A sum of squares for a Heisenberg magnet on an open ladder of four rungs

Site i has spin sᵢ and spin vector Sᵢ (ħ = 1). Enclose the lowest eigenvalue E₀ of
  (a) H = 4S₁·S₂ + S₁·S₃ + 4S₂·S₄ + 4S₃·S₄ + 2S₃·S₅ + S₄·S₆ + 4S₅·S₆ + S₅·S₇ + 4S₆·S₈ + 4S₇·S₈, with all spins 1/2
  (b) H = 3S₁·S₂ + 5S₁·S₃ + 5S₂·S₄ + 4S₃·S₄ + 3S₃·S₅ + 3S₄·S₆ + 4S₅·S₆ + 5S₅·S₇ + 5S₆·S₈ + 3S₇·S₈, with all spins 1/2

Bounds are rounded outwards (lower ones down, upper ones up). Percentages come from the rounded numbers as printed.

(a) The aim is to write the energy as a constant plus squares A†A, whose means cannot be negative. Write [i j] for 4Sᵢ·Sⱼ. For spins ½, [i j]² = 3 − 2[i j] and [i j][j k] + [j k][i j] = 2[i k]. H is unchanged by the site permutation (1 7)(2 8)(3 5)(4 6). Average the ground state over the group that this generates, and write ≃ between operators that then have equal means. Let K = 4H ≃ 8[1 2] + 2[1 3] + 8[2 4] + 8[3 4] + 2[3 5] + [4 6], and take
  A₁ = 14 + [4 6] + 4[5 6] + 2[6 8]
    A₁² = 259 + 26[4 6] + 80[5 6] + 48[6 8] + 8[4 5] + 4[4 8] + 16[5 8] ≃ 259 + 26[4 6] + 80[3 4] + 48[2 4] + 8[3 6] + 4[2 6] + 16[2 3]
  A₂ = 11 + 2[6 8] + 3[7 8]
    A₂² = 160 + 36[6 8] + 48[7 8] + 12[6 7] ≃ 160 + 36[2 4] + 48[1 2] + 12[1 4]
  A₃ = 9 + [3 5] + 3[5 6] + [5 7]
    A₃² = 114 + 16[3 5] + 36[5 6] + 16[5 7] + 6[3 6] + 2[3 7] + 6[6 7] ≃ 114 + 16[3 5] + 36[3 4] + 16[1 3] + 6[3 6] + 2[1 5] + 6[1 4]
Let W = A₁² + 4A₂² + 3A₃², and compare it with the energy term by term:
operator | coefficient in W | in 24K
[1 2] | 4·48 = 192 | 192
[1 3] | 3·16 = 48 | 48
[2 4] | 48 + 4·36 = 192 | 192
[3 4] | 80 + 3·36 = 188 | 192
[3 5] | 3·16 = 48 | 48
[4 6] | 26 | 24
[3 6] | 8 + 3·6 = 26 | 0
[2 6] | 4 | 0
[2 3] | 16 | 0
[1 4] | 4·12 + 3·6 = 66 | 0
[1 5] | 3·2 = 6 | 0
1 | 259 + 4·160 + 3·114 = 1241 | 0
So 24K ≃ W − 1241 + 4[3 4] − 2[4 6] − 26[3 6] − 4[2 6] − 16[2 3] − 66[1 4] − 6[1 5]. As ⟨W⟩ ≥ 0 and each bracket is −3 or 1, 4E₀ ≥ (−1241 − 12 − 2 − 26 − 4 − 16 − 66 − 6)/24 = −1373/24 ≥ −57.2084.

For an upper bound, take 3a + 2b + 2c + d, where a = (1,2)(3,4)(5,6)(7,8), b = (1,2)(3,4)(5,7)(6,8), c = (1,3)(2,4)(5,6)(7,8), d = (1,2)(3,5)(4,6)(7,8) are products of singlets (↑↓ − ↓↑)/√2. Between two of them, Sᵢ·Sⱼ is −3/4 or 3/4 times the overlap if their bonds link i to j in an odd or even number of steps, and otherwise 0. So
  ⟨a|H|a⟩ = (3/4)(−4 − 4 − 4 − 4) = −12
  ⟨a|b⟩ = 1/2, ⟨a|H|b⟩ = (3/8)(−4 − 4 − 4 − 1 − 4 − 4) = −63/8
  ⟨a|c⟩ = 1/2, ⟨a|H|c⟩ = (3/8)(−4 − 1 − 4 − 4 − 4 − 4) = −63/8
  ⟨a|d⟩ = 1/2, ⟨a|H|d⟩ = (3/8)(−4 − 4 − 2 − 1 − 4 − 4) = −57/8
  ⟨b|H|b⟩ = (3/4)(−4 − 4 − 1 − 4) = −39/4
  ⟨b|c⟩ = 1/4, ⟨b|H|c⟩ = (3/16)(−4 − 1 − 4 − 4 − 4 − 1 − 4 − 4) = −39/8
  ⟨b|d⟩ = 1/4, ⟨b|H|d⟩ = (3/16)(−4 − 4 − 2 − 1 − 4 − 1 − 4 − 4) = −9/2
  ⟨c|H|c⟩ = (3/4)(−1 − 4 − 4 − 4) = −39/4
  ⟨c|d⟩ = 1/4, ⟨c|H|d⟩ = (3/16)(−4 − 1 − 4 − 4 − 2 − 1 − 4 − 4) = −9/2
  ⟨d|H|d⟩ = (3/4)(−4 − 2 − 1 − 4) = −33/4
and ⟨H⟩ = [9·(−12) + 12·(−63/8) + 12·(−63/8) + 6·(−57/8) + 4·(−39/4) + 8·(−39/8) + 4·(−9/2) + 4·(−39/4) + 4·(−9/2) − 33/4]/[9 + 12·(1/2) + 12·(1/2) + 6·(1/2) + 4 + 8·(1/4) + 4·(1/4) + 4 + 4·(1/4) + 1] = −501/37 ≤ −13.5405.

Hence −14.3021 ≤ E₀ ≤ −13.5405, a gap of 5.6% of the trial energy's depth below the spectrum's mean (at 0). Numerically (uncertified) E₀ ≈ −13.7287, so the lower bound has 75% of the slack.

(b) H is unchanged by the site permutations (1 2)(3 4)(5 6)(7 8) and (1 7)(2 8)(3 5)(4 6). Average the ground state over the group that these generate, and write ≃ between operators that then have equal means. Let K = 4H ≃ 6[1 2] + 20[1 3] + 8[3 4] + 6[3 5], and take
  A₁ = 2[2 3] + [3 4]
    A₁² = 15 − 8[2 3] + 4[2 4] − 2[3 4] ≃ 15 − 8[1 4] + 4[1 3] − 2[3 4]
  A₂ = 3 + [6 7] + [6 8] + [7 8]
    A₂² = 18 + 6[6 7] + 6[6 8] + 6[7 8] ≃ 18 + 6[1 4] + 6[1 3] + 6[1 2]
  A₃ = 8 + [3 5] + 2[5 6] + 2[5 7]
    A₃² = 91 + 14[3 5] + 24[5 6] + 24[5 7] + 4[3 6] + 4[3 7] + 8[6 7] ≃ 91 + 14[3 5] + 24[3 4] + 24[1 3] + 4[3 6] + 4[1 5] + 8[1 4]
Let W = 12A₁² + 12A₂² + 5A₃²:
operator | in W | in 12K
[1 2] | 12·6 = 72 | 72
[1 3] | 12·4 + 12·6 + 5·24 = 240 | 240
[3 4] | 12·(−2) + 5·24 = 96 | 96
[3 5] | 5·14 = 70 | 72
[1 4] | 12·(−8) + 12·6 + 5·8 = 16 | 0
[3 6] | 5·4 = 20 | 0
[1 5] | 5·4 = 20 | 0
1 | 12·15 + 12·18 + 5·91 = 851 | 0
So 12K ≃ W − 851 + 2[3 5] − 16[1 4] − 20[3 6] − 20[1 5]. Thus 4E₀ ≥ (−851 − 6 − 16 − 20 − 20)/12 = −913/12 ≥ −76.0834.

For an upper bound, take 2a + 3b + 2c + d, where a = (1,2)(3,4)(5,7)(6,8), b = (1,3)(2,4)(5,7)(6,8), c = (1,3)(2,4)(5,6)(7,8), d = (1,2)(3,5)(4,6)(7,8). So
  ⟨a|H|a⟩ = (3/4)(−3 − 4 − 5 − 5) = −51/4
  ⟨a|b⟩ = 1/2, ⟨a|H|b⟩ = (3/8)(−3 − 5 − 5 − 4 − 5 − 5) = −81/8
  ⟨a|c⟩ = 1/4, ⟨a|H|c⟩ = (3/16)(−3 − 5 − 5 − 4 − 4 − 5 − 5 − 3) = −51/8
  ⟨a|d⟩ = 1/4, ⟨a|H|d⟩ = (3/16)(−3 − 4 − 3 − 3 − 4 − 5 − 5 − 3) = −45/8
  ⟨b|H|b⟩ = (3/4)(−5 − 5 − 5 − 5) = −15
  ⟨b|c⟩ = 1/2, ⟨b|H|c⟩ = (3/8)(−5 − 5 − 4 − 5 − 5 − 3) = −81/8
  ⟨b|d⟩ = 1/8, ⟨b|H|d⟩ = (3/32)(−3 − 5 − 5 − 4 − 3 − 3 − 4 − 5 − 5 − 3) = −15/4
  ⟨c|H|c⟩ = (3/4)(−5 − 5 − 4 − 3) = −51/4
  ⟨c|d⟩ = 1/4, ⟨c|H|d⟩ = (3/16)(−3 − 5 − 5 − 4 − 3 − 3 − 4 − 3) = −45/8
  ⟨d|H|d⟩ = (3/4)(−3 − 3 − 3 − 3) = −9
and ⟨H⟩ = [4·(−51/4) + 12·(−81/8) + 8·(−51/8) + 4·(−45/8) + 9·(−15) + 12·(−81/8) + 6·(−15/4) + 4·(−51/4) + 4·(−45/8) − 9]/[4 + 12·(1/2) + 8·(1/4) + 4·(1/4) + 9 + 12·(1/2) + 6·(1/8) + 4 + 4·(1/4) + 1] = −2430/139 ≤ −17.4820.

Hence −19.0209 ≤ E₀ ≤ −17.4820, a gap of 8.8% of the trial energy's depth below the spectrum's mean (at 0). Numerically E₀ ≈ −17.8449, so the lower bound has 76% of the slack.